Two-electron density-matrix bounds for triplet FCB with C–F at 1.5 Å, (6e, 5o)

The model geometry, chosen for the triplet, is linear, with these bond lengths in Å: B–C 1.35; C–F 1.27. From there C–F is set to 1.5 Å, the pieces moving rigidly. H is the Coulomb Hamiltonian of 6 electrons in the 5 natural orbitals of a ³B₁ CASSCF/cc-pVDZ solution, with 7 inner orbitals (5 a₁, 1 b₁, 1 b₂) kept full. This finite model is defined by its integrals in double precision, and its lower bounds say nothing about the continuum.

Orbitals (C2v labels; main atomic weights):
1 (b₂): π(C–F); F 2p 78%, C 2p 18%
2 (a₁): σ(C–F); F 2p 67%, C 2p 24%
3 (a₁): σ on B; B 2s 51%, B 2p 48%
4 (b₁): π(B–C); C 2p 58%, B 2p 39%
5 (a₁): σ*(C–F); C 2p 39%, F 2p 28%

The determinant Φ with occupations |22110⟩ and unpaired spins up lies at −161.7551 hartree. E is H's lowest triplet eigenvalue, in millihartree (mEh) from there, and −E will be called the correlation energy. How closely does each positivity condition bound E, and what does it forbid?

Energy bounds are rounded outwards (lower ones down, upper ones up). The gaps and percentages that follow come from the printed numbers, and are rounded up where marked ≤.

⟨H⟩ is linear in the one- and two-electron density matrices (the moments), so its minimum under conditions that every state obeys is a lower bound, here certified in interval arithmetic. The minimizing moments are called the optimum. With annihilators a, occupations n = a†a and their total N, ⟨B†B⟩ ≥ 0 for any linear combination B of monomials aa (D), a†a† (Q) or a†a (G). With S_z = S = 1, the sum rules are ⟨X(N↑ − 4)⟩ = ⟨X(N↓ − 2)⟩ = ⟨XS₊⟩ = 0 for X = 1 or a†a. They fix 6 ↑↑, 8 ↑↓ and 1 ↓↓ electron pairs, and 0, 3 and 3 hole pairs. The 165 distinct moments fill blocks of these sizes.
operators | A₁ | A₂ | B₁ | B₂
D, Q, ΔS_z = 0 | 11 | 2 | 6 | 6
D, Q, ΔS_z = ±1 | 3 | 1 | 3 | 3
G, ΔS_z = 0 | 22 | 4 | 12 | 12
G, ΔS_z = ±1 | 11 | 2 | 6 | 6

H couples Φ by V = 229 mEh to a function with occupations |20112⟩ that lies Δ = 1474 above it, so those two alone reach about Δ/2 − √(V² + Δ²/4) = −35. Full CI (12 ³B₁ functions) gives a state Ψ with the leading weights |22110⟩ 0.9758, |20112⟩ 0.0225, |21111⟩ 0.0007, |20211⟩ 0.0003, |02112⟩ 0.0002, |21012⟩ 0.0001 and occupations 1.999, 1.953, 1.000, 1.000, 0.047. Ψ proves E ≤ −36.2103 and is numerically exact, so a lower bound's gap to that is its own slack. Among cheaper upper bounds, CISD (11 functions) gives −36.2102, with excitations counted by orbital occupations.

In the ladder, Pauli caps each spin orbital at one electron. An eigenvalue is the least value of a condition's mean square over B with coefficients of norm 1, and the last column has those below −10⁻⁵ of the next two conditions, at each optimum.
conditions | E ≥ | gap | gap over −E | seconds | eigenvalues
D | −2357 | 2320.7897 | 6409% | 0.04 | Q −2.0, G −6.5
D+Pauli | −1780 | 1743.7897 | 4816% | 0.04 | Q −1.0, G −4.0
DQ | −39.63 | 3.4197 | 9.4% | 0.06 | G −0.030
DG | −36.707 | 0.4967 | 1.4% | 0.1 | Q −0.0077
DQG | −36.2104 | 0.0001 | ≤ 0.00028% | 0.1 | –

D alone lets orbital 3 [σ on B] hold 3.00 electrons, and Pauli closes 25% of the D gap.

The D+Pauli optimum violates Q, for example on orbitals 1 [π(C–F)] and 3 [σ on B]. For B = a†₁↑a†₃↑, B†B = (1−n₁↑)(1−n₃↑) = 1 − n₁↑ − n₃↑ + n₁↑n₃↑ has the rounded mean 0.000 in Ψ, but −1.000 in that optimum. In all, Q closes 99.8% of the D+Pauli gap. Imposing this inequality alone gives E ≥ −1769, or 0.6% of the gain from Q. All of Q on these 2 orbitals gives E ≥ −1627, or 8.8% of that gain.

The DQ optimum violates G, for example on orbital 5 [σ*(C–F)]. For B = a†₅↑a₅↓, B†B = (1−n₅↑)n₅↓ = n₅↓ − n₅↑n₅↓ has the rounded mean 0.000 in Ψ, but −0.010 in that optimum. In all, G closes 99.997% of the DQ gap. Imposing this inequality alone gives E ≥ −38.124, or 44% of the gain from G.

The DG optimum violates Q, for example on orbitals 1 [π(C–F)], 2 [σ(C–F)] and 5 [σ*(C–F)]. Take B₁ = a†₅↑a†₅↓, B₂ = a†₂↑a†₂↓ and B₃ = a†₁↑a†₁↓.
rounded mean of | Ψ | DG
B₁†B₁ = (1−n₅↑)(1−n₅↓) = 1 − n₅↑ − n₅↓ + n₅↑n₅↓ | 0.976 | 0.975
B₂†B₂ = (1−n₂↑)(1−n₂↓) = 1 − n₂↑ − n₂↓ + n₂↑n₂↓ | 0.023 | 0.023
B₃†B₃ = (1−n₁↑)(1−n₁↓) = 1 − n₁↑ − n₁↓ + n₁↑n₁↓ | 0.000 | 0.000
B₁†B₂ = a₅↓a₅↑a†₂↑a†₂↓ = a†₂↑a†₂↓a₅↓a₅↑ | −0.148 | −0.149
B₁†B₃ = a₅↓a₅↑a†₁↑a†₁↓ = a†₁↑a†₁↓a₅↓a₅↑ | −0.017 | −0.027
B₂†B₃ = a₂↓a₂↑a†₁↑a†₁↓ = a†₁↑a†₁↓a₂↓a₂↑ | 0.003 | −0.003
For B = B₁ + 4B₂ + 4B₃, the last column gives ⟨B†B⟩ = 0.975 + 16×0.023 + 16×0.000 − 8×0.149 − 8×0.027 − 32×0.003 = −0.161, against 0.120 in Ψ. In all, Q closes 99.98% of the DG gap. Imposing this 3×3 block alone gives E ≥ −36.2395, or 94% of the gain from Q. All of Q on these 3 orbitals gives E ≥ −36.2210, or 98% of that gain.

The optima's moments, here and above, are uncertified. In this selection, n with no arrow counts both spins, and S is an orbital's spin.
rounded mean of | Ψ | DQG | DQ
n₁ | 1.999 | 1.999 | 1.949
n₂ | 1.953 | 1.953 | 1.950
n₃ | 1.000 | 1.000 | 1.002
n₄ | 1.000 | 1.000 | 1.049
n₅ | 0.047 | 0.047 | 0.050
a†₅↑a†₅↓a₂↓a₂↑ | −0.148 | −0.148 | −0.162
a†₅↑a†₅↓a₁↓a₁↑ | −0.017 | −0.017 | −0.021
S₃·S₄ | 0.249 | 0.249 | 0.236

So −36.2104 ≤ E ≤ −36.2103.